Resonant atoms and molecules on the sodalite net at filling 1

Each site of the infinite sodalite net (the corners and edges of space-filling truncated octahedra) holds any number of atoms a and molecules b, with n = n_a + 2n_b. A site has 4 neighbours.
H = −Σ_⟨ij⟩ K_ij + Σ u_i, with K_ij = a_i†a_j + ½b_i†b_j + h.c. and u = 6n(n − 1) + 6n_b − 3(b†a² + h.c.).
Bound e, the lowest energy per site at mean density ⟨n⟩ = 1.

Bounds and percentage ranges are rounded outwards (lower ends down, upper ends up). Gaps and other percentages come from the printed numbers.

Anderson's bound writes H as a sum of overlapping cluster Hamiltonians h, each at least its lowest level. Single bonds need no chemical potential here. Each h conserves N = Σ n, so small N can be diagonalized (levels at or near the minimum are rounded down, to certified floors). For the tail of large N, h is bounded by a sum of one-site floors, since ±K_ij ≤ n_i + n_j, and b†a² + h.c. ≤ 4n_b + ¼n_a(n_a − 1) gives u ≥ −(33/4)n + (21/4)n².
A bond has h = −K₁₂ + ¼(u₁ + u₂). On |b, 0⟩, |a, a⟩, |a², 0⟩ (symmetrized) it is [4, 0, −¾√2; 0, 0, −2; −¾√2, −2, 3]. For N = 0…4 the lowest levels are 0, −1, −1.0463, 0.324, 2.926. For whole n the floor is 1.3125n² − 3.0625n ≥ 3n − 6.875 on each end, so h ≥ 3N − 13.75, which is at least 1.25 from N = 5 on. So e ≥ 2 × (−1.0463) ≥ −2.093.

For the star of bonds around a site, let h be 0.62u − 1.96n at the centre, plus the mean of 0.38u − 0.32n − 2K over its 4 neighbours. For N = 0…8 the lowest levels are 0, −2.392, −3.03, −3.442, −3.66, −3.664, −3.366, −2.818, −2.045, and none is below −1.038 from there to N = 13. For whole n the floor is 3.255n² − 9.075n ≥ 2n − 9.13 on the centre and 0.49875n² − 1.36375n ≥ 2n − 5.6025 on each of 4 tips, so h ≥ 2N − 31.54, which is at least −3.54 from N = 14 on. The stars add up to H with u replaced by u − 2.28n, so e ≥ 2.28 − 3.664 ≥ −1.384.

Trial states bound e from above. The best Gutzwiller product of one-site states that was found has probabilities P(0), P(1), … ≈ 0.158, 0.690, 0.147, 0.005, <0.001, … with |⟨a⟩| = 0.82 and |⟨b⟩| = 0.06. From its unrounded amplitudes, on-site energy 1.7014 and hopping −2.665 give e ≤ −0.963. Products of clusters of 2 sites, holding 1/4 of the bonds, give −0.994. Those of 3 sites, holding 1/3 of the bonds, give −1.005.

In the table, a cluster's bonds first have equal weights within a class, each with its share of its ends. Then each u, n and bond gets its own weight. The chemical potential is optimized for every entry. Sectors up to the listed N are certified one by one, on symmetric states, which hold the lowest level by Perron–Frobenius. Gaps from the reweighted bounds to −1.005 are relative to T = 2.67, the size of the hopping energy in the cluster product.
clusters | sites | N ≤ | states in the largest sector | e ≥ (equal) | e ≥ (reweighted) | gap | seconds
bonds | 2 | 18 | 195 | −2.093 | −2.093 | 41% | 0.2
pairs of adjacent bonds | 3 | 8 | 158 | −1.727 | −1.692 | 26% | 0.2
4-rings | 4 | 10 | 432 | −1.545 | −1.545 | 20% | 0.2
stars | 5 | 13 | 3070 | −1.408 | −1.384 | 14% | 1

Once averaged over the lattice's symmetries, a state has the same ⟨n⟩, ⟨u⟩ and ⟨K⟩ throughout each class, and reweighting exploits that. The optimum of the equally weighted stars has these uncertified averages:
part | averages | its best share of the class's u or K
α: 1 site of degree 4 | ⟨n⟩ = 1.00, ⟨u⟩ = 1.58 | 0.62
β: 4 sites of degree 1 | ⟨n⟩ = 1.00, ⟨u⟩ = 1.19 | 0.38
4 bonds α–β | ⟨K⟩ = 1.40 | 1.00
After reweighting, ⟨u⟩ = 1.43 on sites and ⟨K⟩ = 1.41 on bonds. Leaving the weights of n or of u unoptimized gives −1.402 or −1.408. With all weights free, also making equivalent sites agree on every P(n) up to n = 4 gives −1.383. At the reweighted optimum (−1.384) the 5-site cluster has N = 5, and P(n) ≈ 0.136, 0.732, 0.129, 0.003, <0.001, … on a site of degree 4, against 0.155, 0.696, 0.144, 0.005, <0.001, … in the cluster product. Thus −1.383 ≤ e ≤ −1.005, and the Gutzwiller bound is too high by 1.5% to 16% of T.

With the hopping scaled by s, using reweighted stars:
s | e ≥ | Gutzwiller e ≤
1/4 | −0.059 | 0.000
1/2 | −0.289 | −0.011
3/4 | −0.745 | −0.365
5/4 | −2.133 | −1.674
3/2 | −2.945 | −2.451
2 | −4.676 | −4.118
As e is concave in s, the true hopping energy at s = 1 is at least (−4.676 + 1.005)/1 = −3.671 and at most (−1.005 + 0.289)/0.5 = −1.432.